Delsarte–Yudin and Cohn–Woo three-point bounds for 9 particles on the sphere S³ with the long-range repulsion −√r

N = 9 classical particles lie on the unit sphere in ℝ⁴, and r is the chord between two. The energy E sums −√r over all 36 pairs, and E₀ is its minimum.

Bounds are rounded outwards (lower ones down, upper ones up). The percentages that pairs and triples leave or close come from the printed bounds.

With t = x·y = 1 − r²/2, a pair has f(t) = −(2 − 2t)^(1/4). The zonal polynomials of S³ are P₁ = t, P₂ = (4t² − 1)/3, P₃ = 2t³ − t, P₄ = (16t⁴ − 12t² + 1)/5, … By the addition theorem, each structure factor S_k = 1 + (2/9) Σ_pairs P_k(t) is a sum of squares. For h = Σ c_k P_k,
E = 40.5 c₀ − 4.5 h(1) + Σ_pairs (f − h) + 4.5 Σ_(k≥1) c_k S_k,
so E₀ ≥ 40.5 c₀ − 4.5 h(1) if h ≤ f and c₁, c₂, … ≥ 0.

Where should h touch f? The uniform moments are ⟨t^j⟩ = 0, 1/4, 0, 1/8, … If S₁ to S_m vanished, a particle's 8 partners would have Σ t^j = 9⟨t^j⟩ − 1 = −1, 5/4, −1, 1/8, … up to j = m. Rule m, the Gauss or Radau quadrature for these sums, puts w partners at each root t of a polynomial. As f's derivatives are nonnegative, its Hermite interpolant there is an h ≤ f. Each has c_k ≥ 0, and proves E₀ ≥ 4.5 Σ w f. The last column is the rule's own 1 + Σ w P_(m+1)(t), which no real configuration can make negative. All entries are calculated from the unrounded t and w.
m | polynomial | t (w) | f(t) | lower bound | S_(m+1)
1 | 8t + 1 | −1/8 (8) | −1.225 | −44.091 | −1.5
2 | (t + 1)(28t − 1) | −1 (1.24), 1/28 (6.76) | −1.414, −1.178 | −43.7411 | −0.48
3 | 16t² + 12t − 1 | −0.826 (1.78), 0.076 (6.22) | −1.382, −1.166 | −43.7111 | 2.3
At m = 4, the rule has a root outside (−1, 1). Rule 3 has S₅ = 1.7, S₆ = −0.16, S₇ = 0.95, S₈ = 1.3, S₉ = 1.5. Imposing S_k ≥ 0 up to k = 16 gives −43.7108.

For an explicit h of degree 3, round the nodes to −0.8, −0.8, 0.1, 0.1 (doubled where h is tangent). Calculated unrounded and shown to 5 decimals, f's divided differences are
order 0: −1.37745, −1.37745, −1.15829, −1.15829
order 1: 0.19131, 0.24351, 0.32175
order 2: 0.058, 0.08693
order 3: 0.03215
h = −1.37745 + 0.19131(t + 0.8) + 0.058(t + 0.8)² + 0.03215(t + 0.8)²(t − 0.1)
= −1.18934 + 0.29954t + 0.10623t² + 0.03215t³
= −1.16278 + 0.31561 P₁ + 0.07967 P₂ + 0.01608 P₃.
Here f − h = (t + 0.8)²(t − 0.1)² f⁽⁴⁾(ξ)/24 ≥ 0, h(1) = −0.75142 and E₀ ≥ −43.712.

Could real particles follow rule 3? Call its shells A, B. The polynomials ℓ_a = Σ ℓ_ak P_k that are 1 on shell a and 0 on the others are 0.084 − 1.1094 P₁, 0.916 + 1.1094 P₁. Sums of their products would be uniform averages, so a pair in shell c, at t, would carry 9 Σ ℓ_ak ℓ_bk P_k(t)/n_k − ℓ_a(1)δ_bc − ℓ_b(1)δ_ac triangles with the other sides a and b, where n_k = 1, 4 counts harmonics. The table uses the unrounded t and ℓ.
ab on c | Gram determinant | count
AA on A | −2.171 | −0.172
AB on A | −0.266 | 0.953
BB on A | 0.297 | 5.265
AA on B | −0.266 | 0.273
AB on B | 0.297 | 1.508
BB on B | 0.984 | 3.711
The count is negative for AA on A. The count is positive, although a negative determinant forbids the triangle, for AB on A and AA on B. About one particle, each of its B partners would see others at azimuthal cosines −0.836 (×1.508), 0.07 (×3.711), so (from the unrounded values) their structure factors on S² would start 0, 0, 0.3, 2.16, 1.97, −0.66, first negative at k = 6.

For three distinct particles x, y, z let u = x·y, v = x·z, p = y·z − uv and q = (1 − u²)(1 − v²). The zonal polynomials of the azimuths about x become Q₀ = 1, Q₁ = p, Q₂ = (3p² − q)/2, Q₃ = (5p³ − 3pq)/2, Q₄ = (35p⁴ − 30p²q + 3q²)/8, Q₅ = (63p⁵ − 70p³q + 15pq²)/8, … Averaged over triples, M_k[i, j] = 7⟨u^i v^j Q_k⟩ + ⟨u^(i+j) (1 − u²)^k⟩ is positive semidefinite, by the same addition theorem, and the Gram determinant requires q ≥ p². A semidefinite program adds this up to total degree D, and interval arithmetic verifies its bound.
D | moments | nearest shells t (w) with w > 0.06, uncertified | lower bound | seconds
6 | 22 | −1 (0.6), −0.71 (1.1), 0.02 (4.8), 0.22 (1.5) | −43.7033 | 0.08
8 | 40 | −1 (0.3), −0.84 (1.1), −0.27 (0.5), −0.002 (4.3), 0.24 (1.7) | −43.69624 | 0.1
10 | 66 | …, −0.84 (0.7), −0.53 (0.5), −0.08 (2.6), 0.12 (3.1), 0.32 (0.6) | −43.69409 | 0.3
12 | 101 | …, −0.89 (0.4), −0.73 (0.5), −0.27 (1), 0.03 (4.3), 0.27 (1.4) | −43.69267 | 2.5
14 | 146 | …, −0.79 (0.6), −0.36 (0.7), −0.06 (2.3), 0.1 (2.7), 0.28 (1) | −43.69229 | 11
16 | 203 | …, −0.46 (0.2), −0.21 (1.1), 0.03 (3.8), 0.24 (1.5), 0.37 (0.1) | −43.69208 | 22

The best of 1000 numerical descents has, numerically, 4 kinds of site (4 + 2 + 2 + 1). Its pairs lie at t = −0.999 (×2), −0.851 (×1), −0.808 (×2), −0.734 (×2), −0.146 (×4), −0.071 (×4), −0.023 (×2), 0.017 (×4), 0.024 (×2), 0.080 (×4), 0.118 (×4), 0.273 (×2), 0.293 (×2), 0.305 (×1), where f = −1.414, −1.387, −1.379, −1.365, −1.230, −1.210, −1.196, −1.184, −1.182, −1.165, −1.152, −1.098, −1.091, −1.086 (at the unrounded t). Its verified energy gives −43.69208 ≤ E₀ ≤ −43.68654. Random positions average −41.422, so the correlation energy (the amount that the upper bound saves) is 2.265. Pairs alone leave 1.1% of the correlation energy. Triples close 30.9% of that at D = 6, 60.0% at D = 8, 68.9% at D = 10, 74.7% at D = 12, 76.3% at D = 14 and 77.2% at D = 16, leaving 0.24%.

At D = 8 the gain over pairs (uncertified) falls to 90% without M₀, 41% without M₁ and 58% without M₂. It stays above 95% without any one of q ≥ p², M₃ and M₄. At D = 16, S₁ to S₇ are 0, 0.0087, 0.071, 2.5, 0.80, 0.87, 0.49 in the relaxed optimum (where 0 means under 10⁻⁴) and 1.2×10⁻⁷, 0.024, 0.070, 2.4, 0.95, 0.67, 0.61 in the trial. On the trial, the certificate's slack comes from M₂ (57%), penalized triangles (29%), M₃ (8%) and smaller terms (6%). No pair's slack can exceed the gap, so interval bounds on it show that a ground state has every r ≥ 0.32.